Is there a complete gap above band 1 of an oblique lattice with plane group p2?

An atom in the infinite continuum has H = −∇² + V with

V = 0.8 cos x + 0.4 cos(x − y).

The coordinates are the phases bᵢ·r of the cell's reciprocal basis, so ∇² = ∂x² + 0.5∂x∂y + 2∂y², with energies in units of ħ²b₁²/2m. Reciprocal vectors G = (h, j) have integer entries, and |G|² = h² + 0.5hj + 2j². Bound Δ = min E₂(k) − max E₁(k), over the whole Brillouin zone of the primitive cell. Γ is the point k = 0.

Bounds are rounded outwards (lower ones down, upper ones up), and squared distances are rounded up. Percentages and bounds on Δ come from the printed numbers, unless marked “before rounding” or “by slope”.

Term by term, V ≥ v = −(0.8×1 + 0.4×1) = −1.2. Treated as separate oscillators (uncertified), the wells give Δ ≈ 0.96.

well at (in units of π) | per primitive cell | V | curvatures κ | quanta √(2κ) | lowest level
(1, 0) | 1 | −1.20 | 0.464, 1.34 | 0.963, 1.64 | 0.10

Symmetry and time reversal leave 1/2 of the zone, a polygon with corners (4/31, −16/31), (−4/31, 16/31), (19/31, −14/31), (12/31, 14/31) and (12/31, −17/31), where |k|² ≤ 20/31. Plane waves up to a cutoff give upper bounds. On the rest H(k) ≥ d(G) = (|G| − |k|max)² − 1.2. If every d exceeds 1, subtracting Σ V|G⟩⟨G|V/(d − 1) over them (Schur) gives a lower matrix, whose levels below 1 are lower bounds at every k. Where a coarse search puts the edges, the two matrices give:

G² up to | waves | least d | E₁ at (1/2, −1/2) | E₂ at (0, 1/2)
5 | 13 | (√7 − 0.803)² − 1.2 ≈ 2.2 | [0.0762, 0.0852] | [0.320, 0.337]
10 | 27 | (√12.5 − 0.803)² − 1.2 ≈ 6.3 | [0.08013, 0.08035] | [0.329749, 0.329766]
20.5 | 51 | (√22.5 − 0.803)² − 1.2 ≈ 14.3 | [0.080190, 0.080193] | [0.329755, 0.329756]

With 51 waves, the symmetry points and corners show that Δ ≤ 0.33 − 0.08 = 0.25:

k | levels for V = 0 | E₁ | E₂
Γ | 0, 1 (×2) | [−0.295, −0.294] | [0.895, 0.896]
(1/2, 0) | 1/4 (×2) | [−0.251, −0.250] | [0.515, 0.516]
(0, 1/2) | 1/2 (×2) | [0.069, 0.070] | [0.329, 0.330]
(1/2, −1/2) | 5/8 (×2) | [0.080, 0.081] | [0.399, 0.400]
(4/31, −16/31) | 16/31 (×2) | [0.070, 0.071] | [0.339, 0.340]
(19/31, −14/31) | 20/31 (×3) | [0.064, 0.065] | [0.407, 0.408]

In between, use that H(k) − |k|² is affine in k. Cut the domain into six cells and freeze the lowest state of each centre. Its energy is at least E₁ and convex in k, so the corners prove E₁ ≤ 0.226:

corners | top Ritz value there
(0, 0), (−4/31, 16/31), (12/31, 14/31) | −0.242, 0.198, 0.226
(4/31, −16/31), (0, 0), (8/31, −1/31) | 0.207, −0.285, −0.249
(4/31, −16/31), (19/31, −14/31), (8/31, −1/31) | 0.218, 0.172, −0.234
(4/31, −16/31), (19/31, −14/31), (12/31, −17/31) | 0.137, 0.150, 0.086
(8/31, −1/31), (0, 0), (12/31, 14/31) | −0.268, −0.243, 0.208
(8/31, −1/31), (19/31, −14/31), (12/31, 14/31) | −0.236, 0.154, 0.158

For E₂, cut the domain afresh, and in each cell add to the lower matrix a large multiple of the projector on the centre's lowest state. That has rank one, so the least eigenvalue μ is still at most E₂. For any point c, μ − |k − c|² is concave in k, so its least value at the corners bounds the whole cell. With rounded entries this gives E₂ ≥ −0.068:

corners | μ there | c | squared distance to c | least difference
(0, 0), (−4/31, 16/31), (12/31, 14/31) | 0.867, 0.244, 0.340 | (0.03, 0.5) | 0.509, 0.025, 0.124 | 0.216
(4/31, −16/31), (0, 0), (8/31, −1/31) | 0.215, 0.892, 0.633 | (0.14, −0.47) | 0.005, 0.429, 0.424 | 0.209
(4/31, −16/31), (19/31, −14/31), (8/31, −1/31) | 0.233, 0.385, 0.651 | (0.22, −0.49) | 0.011, 0.165, 0.430 | 0.220
(4/31, −16/31), (19/31, −14/31), (12/31, −17/31) | 0.333, 0.379, 0.387 | (0.33, −0.49) | 0.045, 0.089, 0.009 | 0.288
(8/31, −1/31), (0, 0), (12/31, 14/31) | 0.651, 0.848, 0.321 | (0.36, 0.36) | 0.339, 0.454, 0.019 | 0.302
(8/31, −1/31), (19/31, −14/31), (12/31, 14/31) | 0.617, 0.344, 0.328 | (0.5, 0) | 0.065, 0.396, 0.396 | −0.068

Conversely, E₁ ≥ 0.0801903 at (1/2, −1/2) and E₂ ≤ 0.3297560 at (0, 1/2), so Δ ≤ 0.2495657. The slack is the distance to that, as a share of its size. Now bisect the worst cell repeatedly, each half keeping its parent's bound if that is better. Here the corner values and distances aren't rounded. For comparison, the last column uses only that √(E + 1.2) has slope at most 1 in k, with at least as many cells.

cells | max E₁ ≤ | min E₂ ≥ | Δ ≥ | slack | time | Δ ≥, by slope
3 + 3 | 0.300 | −0.308 | −0.608 | 344% | 16 ms | −3.485
6 + 6 | 0.226 | −0.059 | −0.285 | 214% | 41 ms | −2.186
24 + 24 | 0.143 | 0.298 | 0.155 | 38% | 0.2 s | −0.653
100 + 100 | 0.0841 | 0.3293 | 0.2452 | 1.7% | 0.8 s | −0.035
400 + 400 | 0.0801921 | 0.3297558 | 0.2495637 | 0.00080% | 3.5 s | 0.175

So 0.2495637 ≤ Δ ≤ 0.2495657, and the gap is complete. Before rounding, the cutoff's uncertainty in the two levels behind the upper bound makes up nearly all of this interval. Discarding the cells whose bounds rule them out puts the maximum within 0.026 of (1/2, −1/2) and the minimum within 0.002 of (0, 1/2), up to symmetry, so the gap is indirect. The oscillator estimate is about 3.8 times the gap.

The same proof at other depths gives:

V scaled by | max E₁ | min E₂ | Δ
0.25 | [0.538, 0.539] | [0.342, 0.343] | [−0.197, −0.195]
0.5 | [0.404, 0.405] | [0.418, 0.419] | [0.013, 0.015]
0.75 | [0.248, 0.250] | [0.399, 0.400] | [0.149, 0.152]
1 | [0.0801903, 0.0801921] | [0.3297558, 0.3297560] | [0.2495637, 0.2495657]

The gap opens between 0.25 and 0.5 times this depth.